Barta's bound for the XXZ model on a 10-site fragment of the face-centred cubic lattice

For 10 spins 1/2, H = Σ (−SᵢˣSⱼˣ − SᵢʸSⱼʸ + SᵢᶻSⱼᶻ) over 19 bonds: 1–3, 1–5, 2–3, 2–6, 2–7, 3–5, 3–6, 3–7, 3–8, 4–5, 4–8, 4–9, 5–8, 5–9, 6–7, 6–8, 6–10, 8–9, 8–10. Bound the lowest energy E with total Sᶻ = 0, and the step from E to the lowest energy with Sᶻ = 1.

Bounds are rounded outwards (lower ones down, upper ones up) unless marked “about”. Errors and the step's range come from the printed bounds.

Every exchange element is −1/2, though the graph has odd loops, so E ≥ min Hψ/ψ for any ψ > 0 on the 252 configurations with 5 spins down. If a counts antiparallel bonds, ψ = 1 has Hψ/ψ = 4.75 − a. As a is at most 13 and averages 19×2×5×5/(10×9) = 95/9, −8.25 ≤ E ≤ −5.805.

Take ψ = tᵃ with t = 1.27. Exchanging an antiparallel bond's spins adds −½t^(the change in a) to the diagonal energy. The worst configuration at each a:
a | configurations | down spins of the worst | Hψ/ψ
13 | 20 | {1,2,4,6,8} | −1.75 − ½(4 + 6t⁻¹ + 3t⁻²) ≥ −7.043
12 | 52 | {1,3,4,6,8} | −1.25 − ½(3t + 4 + 4t⁻¹ + t⁻²) ≥ −7.040
11 | 80 | {2,3,4,5,8} | −0.75 − ½(t² + 4t + 5 + t⁻¹) ≥ −6.991
10 | 48 | {1,3,5,6,8} | −0.25 − ½(2t³ + 2t² + 2t + 3 + t⁻¹) ≥ −7.075
9 | 20 | {2,4,5,7,9} | 0.25 − ½(2t³ + 2t² + 5t) ≥ −6.587
8 | 20 | {1,3,4,5,8} | 0.75 − ½(4t³ + 2t² + 1 + t⁻¹) ≥ −5.854
7 | 8 | {1,2,3,5,7} | 1.25 − ½(t⁶ + 2t³ + 4t²) ≥ −6.123
5 | 4 | {1,2,3,6,7} | 2.25 − ½(t⁶ + 2t⁵ + 2t³) ≥ −5.201
So E ≥ −7.075. Raising t worsens the row a = 10, and lowering it a = 13. Numerically, those values of a hold 8.5% and 24% of the true state's weight.

For comparison, H is half the sum of the stars of 2, 3, 5 and 6 bonds around every site, with the minima −(2 + 2)/4, −(3 + 2)/4, −(5 + 2)/4 and −(6 + 2)/4, so E ≥ ½(−2×1 − 4×1.25 − 2×1.75 − 2×2) = −7.25.

The eigenvector certifies −6.50540 ≤ E ≤ −6.50539. Barta's and Rayleigh's bounds, each optimized, with parameters counted after symmetry and errors relative to that upper end:
  tᵃ (1 parameter): −7.052 (8.4%) and −6.425 (1.2%)
  a factor per bond (8 parameters): −6.697 (2.9%) and −6.494 (0.18%)
  + pairs at distance 2 (13 parameters): −6.604 (1.5%) and −6.5032 (0.034%)
  + all pairs (13 parameters): −6.604 (1.5%) and −6.5032 (0.034%)
Rayleigh's best t is about 1.333, and at its unrounded value Barta's bound is about −7.6.

With 4 spins down, such functions give [−6.285, −6.1693]. So by them alone the step lies between −6.285 + 6.5032 = 0.2182 and −6.1693 + 6.604 = 0.4347. That sector's eigenvector certifies [−6.17233, −6.17232], and the two eigenvectors narrow the difference to [0.33306, 0.33308].